The order of the low levels of two electrons on three charges 5/4 (line, R = 1.25 bohr)

Two electrons move in the continuum around fixed point charges: X(1), X(2) and X(3) lie on a line in that order, with spacing R, where R = 1.25. In atomic units Ĥ = h₁ + h₂ + 1/r₁₂, with h = −∇²/2 − (5/4)/r_X(1) − (5/4)/r_X(2) − (5/4)/r_X(3). Energies omit the Coulomb energy among the centres, 2·(25/16)/1.25 + (25/16)/2.5 = 3.125. The point group is D∞h, of whose rotations about the z axis only multiples of 45° are used to sort the states. Levels are numbered 1¹Σg⁺, 2¹Σg⁺, … in each sector. How much of their order can be proved?

Bounds are rounded outwards (lower ones down, upper ones up). Gaps come from the printed numbers.

The states of h below −0.339 are counted by the eigenvalues above 1 of its Birman–Schwinger kernel. Expanding that in 1518 Sturmians, with a bound on the rest, shows that eigenvalue number 31 is at most 0.958, so there are only 30: 6×σg + 4×σu + 4×πu + 2×πg + 2×δg + δu + φu. Gaussian orbitals |i⟩ approximate those, and 3×σg + πg + δg + 2×πu + 2×σu more allow for correlation. Bounds on their residuals prove h ≥ Σ eᵢ|i⟩⟨i| − 0.339(1 − P), where P projects on all 43. These are the main ones used below, with their radius about the centre of charge, their mean inverse distance from each kind of centre (which shows where they sit) and their e:

orbital | √⟨r²⟩ | ⟨1/r_X(1)⟩ | ⟨1/r_X(2)⟩ | e
1σg | 1.11 | 0.87 | 1.40 | −2.7506
1σu | 1.61 | 1.00 | 0.75 | −1.9731
1πu | 2.05 | 0.52 | 0.63 | −1.2660
2σg | 2.25 | 0.66 | 0.84 | −1.2186
3σg | 2.8 | 0.50 | 0.45 | −0.9366
1πg | 3.0 | 0.42 | 0.41 | −0.7930
2σu | 3.7 | 0.39 | 0.35 | −0.7826
1δg | 3.4 | 0.33 | 0.35 | −0.6916
2πu | 4.4 | 0.29 | 0.33 | −0.6312
4σg | 4.8 | 0.29 | 0.36 | −0.5942

Without repulsion a configuration has its bare energy, the sum of its e. A state with an electron outside P is only known to lie above −2.7506 − 0.339 = −3.0896, a ceiling on every bound from these orbitals. Bazley's projection restores part of the repulsion: by Cauchy–Schwarz, 1/r₁₂ is at least the operator that is (Q r₁₂ Q)⁻¹ on a set Q of configurations and 0 elsewhere, so that replacement lowers every level. Here Q holds all 1849 products, and the true Ĥ in the same space gives upper bounds (34 s). Each gap is relative to the level's distance below the one-electron ion at −2.750.

level | leading configuration (uncertified) | its bare energy | lower | upper | gap
1¹Σg⁺ | (1σg)² 95% | −2.7506 − 2.7506 = −5.5012 | −4.705 | −4.672 | 1.7%
1³Σu⁺ | 1σg 1σu 98% | −2.7506 − 1.9731 = −4.7237 | −4.212 | −4.206 | 0.41%
1¹Σu⁺ | 1σg 1σu 94% | −2.7506 − 1.9731 = −4.7237 | −3.950 | −3.913 | 3.2%
1³Πu | 1σg 1πu 95% | −2.7506 − 1.2660 = −4.0166 | −3.544 | −3.537 | 0.89%
1³Σg⁺ | 1σg 2σg 90% | −2.7506 − 1.2186 = −3.9692 | −3.512 | −3.506 | 0.79%
1¹Πu | 1σg 1πu 88% | −2.7506 − 1.2660 = −4.0166 | −3.479 | −3.464 | 2.1%
2¹Σg⁺ | 1σg 2σg 54% | −2.7506 − 1.2186 = −3.9692 | −3.459 | −3.431 | 4.1%
3¹Σg⁺ | 1σg 3σg 57% | −2.7506 − 0.9366 = −3.6872 | −3.364 | −3.355 | 1.5%
2³Σg⁺ | 1σg 3σg 86% | −2.7506 − 0.9366 = −3.6872 | −3.297 | −3.289 | 1.5%
2³Σu⁺ | 1σg 2σu 92% | −2.7506 − 0.7826 = −3.5332 | −3.239 | −3.233 | 1.2%
2¹Σu⁺ | 1σg 2σu 83% | −2.7506 − 0.7826 = −3.5332 | −3.219 | −3.206 | 2.9%
4¹Σg⁺ | (1σu)² 29% | −1.9731 − 1.9731 = −3.9462 | −3.201 | −3.179 | 5.1%
1³Πg | 1σg 1πg 88% | −2.7506 − 0.7930 = −3.5436 | −3.198 | −3.191 | 1.6%
1¹Πg | 1σg 1πg 86% | −2.7506 − 0.7930 = −3.5436 | −3.198 | −3.190 | 1.8%
1³Δg | 1σg 1δg 86% | −2.7506 − 0.6916 = −3.4422 | −3.141 | −3.135 | 1.6%
1¹Δg | 1σg 1δg 85% | −2.7506 − 0.6916 = −3.4422 | −3.140 | −3.134 | 1.6%
2³Πu | 1σg 2πu 81% | −2.7506 − 0.6312 = −3.3818 | −3.124 | −3.118 | 1.6%
2¹Πu | 1σg 2πu 68% | −2.7506 − 0.6312 = −3.3818 | −3.108 | −3.099 | 2.6%
3³Σg⁺ | 1σg 4σg 79% | −2.7506 − 0.5942 = −3.3448 | −3.104 | −3.097 | 2.0%

The same calculation puts every other level at −3.090 or above, so exactly 6·1 + 4·2 + 5·3 + 4·6 = 53 states lie lower, counting each level's spin and spatial degeneracy. The proved order is 1¹Σg⁺ < 1³Σu⁺ < 1¹Σu⁺ < 1³Πu < 1³Σg⁺ < 1¹Πu < 2¹Σg⁺ < 3¹Σg⁺ < 2³Σg⁺ < 2³Σu⁺ < 2¹Σu⁺ < {4¹Σg⁺, 1³Πg, 1¹Πg} < {1³Δg, 1¹Δg} < 2³Πu < {2¹Πu, 3³Σg⁺}, with overlapping enclosures in braces. Repulsion puts 1³Σg⁺ below 1¹Πu, although 1σg 2σg starts 0.0474 above 1σg 1πu.

Separate Temple–Lehmann bounds with correlated Gaussians narrow 1¹Σg⁺ to [−4.67585611, −4.67585396], 1³Σu⁺ to [−4.20670470, −4.20670245], 1¹Σu⁺ to [−3.91740498, −3.91739883], 2¹Σg⁺ to [−3.435860, −3.435765] and 3¹Σg⁺ to [−3.357720, −3.357632].

Where one configuration makes up at least half of both a triplet and a singlet of the same symmetry, the best of these enclosures test Hund's rule. The means are those of the pure configuration in each spin:

configuration | levels | ⟨r₁₂⟩ | ⟨1/r₁₂⟩ | singlet − triplet | lower level
1σg 1σu | 1³Σu⁺, 1¹Σu⁺ | 2.13, 1.45 | 0.540, 0.907 | [0.28929747, 0.28930587] | triplet
1σg 1πu | 1³Πu, 1¹Πu | 2.28, 2.02 | 0.512, 0.641 | [0.058, 0.080] | triplet
1σg 2σg | 1³Σg⁺, 2¹Σg⁺ | 2.33, 2.21 | 0.508, 0.714 | [0.070140, 0.076235] | triplet
1σg 3σg | 2³Σg⁺, 3¹Σg⁺ | 2.81, 2.78 | 0.419, 0.463 | [−0.068720, −0.060632] | singlet
1σg 2σu | 2³Σu⁺, 2¹Σu⁺ | 3.66, 3.64 | 0.325, 0.364 | [0.014, 0.033] | triplet
1σg 1πg | 1³Πg, 1¹Πg | 3.00, 2.98 | 0.393, 0.416 | [−0.007, 0.008] | undecided
1σg 1δg | 1³Δg, 1¹Δg | 3.39, 3.39 | 0.343, 0.350 | [−0.005, 0.007] | undecided
1σg 2πu | 2³Πu, 2¹Πu | 4.29, 4.26 | 0.289, 0.321 | [0.010, 0.025] | triplet